Entropy of the four-colouring problem on a two-dimensional net with coordination 5 and 7

The infinite net has sites A, B, C and D in each cell (x,y). The bonds are A–B, A–C(1,0), A–C(0,−1), A–D, A–D(0,−1), B–C, B–D, B–D(−1,0), B–D(0,−1), C–D, C–D(−1,0) and their translates, where a bare letter means cell 0. Each site has one of the colours a, b, c, d, and δᵢⱼ is 1 for equal colours and 0 otherwise. The Boltzmann weight has a factor (1 − δᵢⱼ) for each bond. Z sums these weights on a box of N sites with free boundaries. Bound p = lim (ln Z)/N, the entropy per site.

Bounds are rounded outwards (lower ones down, upper ones up). Gaps and percentages come from the printed numbers.

Label sublattices by x + y mod 2, and give the states a, b, c, d independent probabilities (0, 0, 1/2, 1/2) on A₀, B₁ and C₀; (1, 0, 0, 0) on A₁, B₀ and C₁; (0, 1, 0, 0) on D, which breaks no exclusion. No state has an entropy above p, so p ≥ 0.2599.

Order the sites by y, then x, then letter, and write the weight as a product of one factor W per site, which depends on that site and on a few earlier ones, its shield. Summing over the last site turns its W into a number R(shield), and so on backwards, so each site multiplies Z by between min R and max R. Moving a positive factor from some sites in one W to their translates in another leaves p unchanged, and can make R more even. Each site is numbered 0, and its shield 1, 2, … is the first k of its list, but always includes those before the semicolon, with which it interacts.
A: D(0,−1), C(0,−1); D(−1,0), D(1,−1), A(−1,0), C(1,−1), D(2,−1), C(−1,0)
B: A, D(−1,0), D(0,−1); A(−1,0), D(1,−1), C(1,−1), D(2,−1), C(−1,0)
C: B, D(−1,0), A(−1,0); A, D(1,−1), C(1,−1), C(−1,0), D(2,−1)
D: C, B, A; D(1,−1), C(1,−1), D(−1,0), D(2,−1), C(−1,0)
Shield states are listed up to permuting the colours. States that break an exclusion within the shield cannot occur, and are left out.

With nothing moved, only the sites that interact with site 0 matter.
A: With the exclusion already obeyed on 1–2, W = (1 − δ₀₁)(1 − δ₀₂), and R = 2 always.
B: With the exclusion already obeyed on 1–3, W = (1 − δ₀₁)(1 − δ₀₂)(1 − δ₀₃), so R(aab) = R(abb) = 2, R(abc) = 1.
C: With the exclusion already obeyed on 1–2 and 2–3, W = (1 − δ₀₁)(1 − δ₀₂)(1 − δ₀₃), so R(aba) = 2, R(abc) = 1.
D: With the exclusion already obeyed on 1–2 and 2–3, W = (1 − δ₀₁)(1 − δ₀₂)(1 − δ₀₃), so R(aba) = 2, R(abc) = 1.
Hence 2 × 1 × 1 × 1 ≤ e^(4p) ≤ 2 × 2 × 2 × 2, and 0.173 ≤ p ≤ 0.694.

At k = 4, move factors from 1,2 of B to 0,3 of A; 2,3 of B to 0,4 of D; 2,4 of C to 3,0 of A; 1,3 of C to 0,4 of B and 1,3 of D to 0,4 of C.
A: With the exclusion already obeyed on 1–2, W = (1 − δ₀₁)(1 − δ₀₂), and R = 2 always.
B: With the exclusion already obeyed on 1–3 and 2–4, W = (1 − δ₀₁)(1 − δ₀₂)(1 − δ₀₃) · (3/4)^(δ₁₂ + δ₂₃) · (3/2)^δ₀₄, so R(aabb) = R(abba) = R(abcd) = 2×3/4 = 3/2, R(aabc) = R(abbc) = 9/8 + 3/4 = 15/8, R(abca) = R(abcc) = 1.
C: With the exclusion already obeyed on 1–2, 2–3 and 1–4, W = (1 − δ₀₁)(1 − δ₀₂)(1 − δ₀₃) · (4/3)^δ₂₄ · (2/3)^δ₁₃ · (5/3)^δ₀₄, so R(abab) = R(abac) = 2×8/9 = 16/9, R(abcb) = 4/3, R(abcc) = 1, R(abcd) = 5/3.
D: With the exclusion already obeyed on 1–2 and 2–3, W = (1 − δ₀₁)(1 − δ₀₂)(1 − δ₀₃) · (4/3)^δ₀₄ · (3/5)^δ₁₃, so R(abaa) = R(abab) = 2×3/5 = 6/5, R(abac) = 4/5 + 3/5 = 7/5, R(abca) = R(abcb) = R(abcc) = 1, R(abcd) = 4/3.
Hence 2 × 1 × 1 × 1 ≤ e^(4p) ≤ 2 × 15/8 × 16/9 × 7/5, and 0.173 ≤ p ≤ 0.559.

At k = 5, move factors from 1,5 of A to 4,0 of A; 1,2 of B to 0,3 of A; 1,4 of B to 0,5 of A; 3,4 of B to 4,0 of A; 2,4 of C to 3,0 of A; 3,4 of C to 5,0 of A; 1,3 of C to 0,4 of B and 1,3 of D to 0,4 of C.
A: With the exclusion already obeyed on 1–2 and 3–5, W = (1 − δ₀₁)(1 − δ₀₂) · (4/3)^(−δ₀₅ − δ₁₅) · (5/3)^(−δ₀₅), so R(abaab) = R(ababb) = R(abacb) = R(abcab) = R(abcbb) = R(abccb) = R(abcdb) = 2, R(abbaa) = R(abbba) = R(abbca) = R(abcaa) = R(abcba) = R(abcca) = R(abcda) = 2×3/4 = 3/2, and otherwise R = 29/20.
B: With the exclusion already obeyed on 1–3 and 2–4, W = (1 − δ₀₁)(1 − δ₀₂)(1 − δ₀₃) · (3/5)^(−δ₀₄ + δ₁₂) · (4/3)^(δ₁₄ + δ₃₄), so R(aabba) = R(aabbb) = R(aabbc) = R(aabca) = R(aabcb) = R(aabcc) = R(aabcd) = 2×4/5 = 8/5, R(abbaa) = R(abbab) = R(abbac) = R(abbca) = R(abbcb) = R(abbcc) = R(abbcd) = 2×4/3 = 8/3, R(abcda) = R(abcdb) = R(abcdc) = R(abcdd) = 5/3, and otherwise R = 4/3.
C: With the exclusion already obeyed on 1–2, 2–3 and 1–4, W = (1 − δ₀₁)(1 − δ₀₂)(1 − δ₀₃) · (5/3)^(−δ₁₃ + δ₂₄ + δ₃₄) · 2^δ₀₄, so R(ababa) = R(ababb) = R(ababc) = R(abcda) = R(abcdb) = R(abcdc) = R(abcdd) = 2, R(abaca) = R(abacb) = R(abacc) = R(abacd) = 6/5 + 3/5 = 9/5, and otherwise R = 5/3.
D: With the exclusion already obeyed on 1–2, 2–3 and 4–5, W = (1 − δ₀₁)(1 − δ₀₂)(1 − δ₀₃) · (1/2)^δ₁₃, and R = 2×1/2 = 1 always.
Hence 29/20 × 4/3 × 5/3 × 1 ≤ e^(4p) ≤ 2 × 8/3 × 2 × 1, and 0.292 ≤ p ≤ 0.592.

Next, arbitrary moved factors are optimized for each side separately, the lower one by a local search. The upper bound is then the Markov entropy decomposition, which replaces the entropy per site by that of a site given its shield. Gaps are relative to Δ ≈ 0.441, the midpoint of the best bounds.
k | shield states | p ≥ | p ≤ | gap/Δ | time
2 | 8 | 0.173 | 0.694 | 118% | 0.08 s
3 | 10 | 0.173 | 0.694 | 118% | 0.08 s
4 | 29 | 0.173 | 0.539 | 83% | 0.1 s
5 | 90 | 0.346 | 0.520 | 39% | 0.1 s
6 | 201 | 0.364 | 0.490 | 29% | 0.2 s
7 | 743 | 0.390 | 0.479 | 20% | 0.7 s
8 | 2,382 | 0.412 | 0.469 | 13% | 13 s

The table's lower bounds first beat the product state's at k = 5. The Bethe approximation, 0.5952, lies 29% of Δ above the best upper bound. At k = 6, the upper bound is 0.694 with nothing moved, no better with one-site factors, 0.504 with pairs, 0.498 with triples and 0.490 with four-site factors, as with all factors.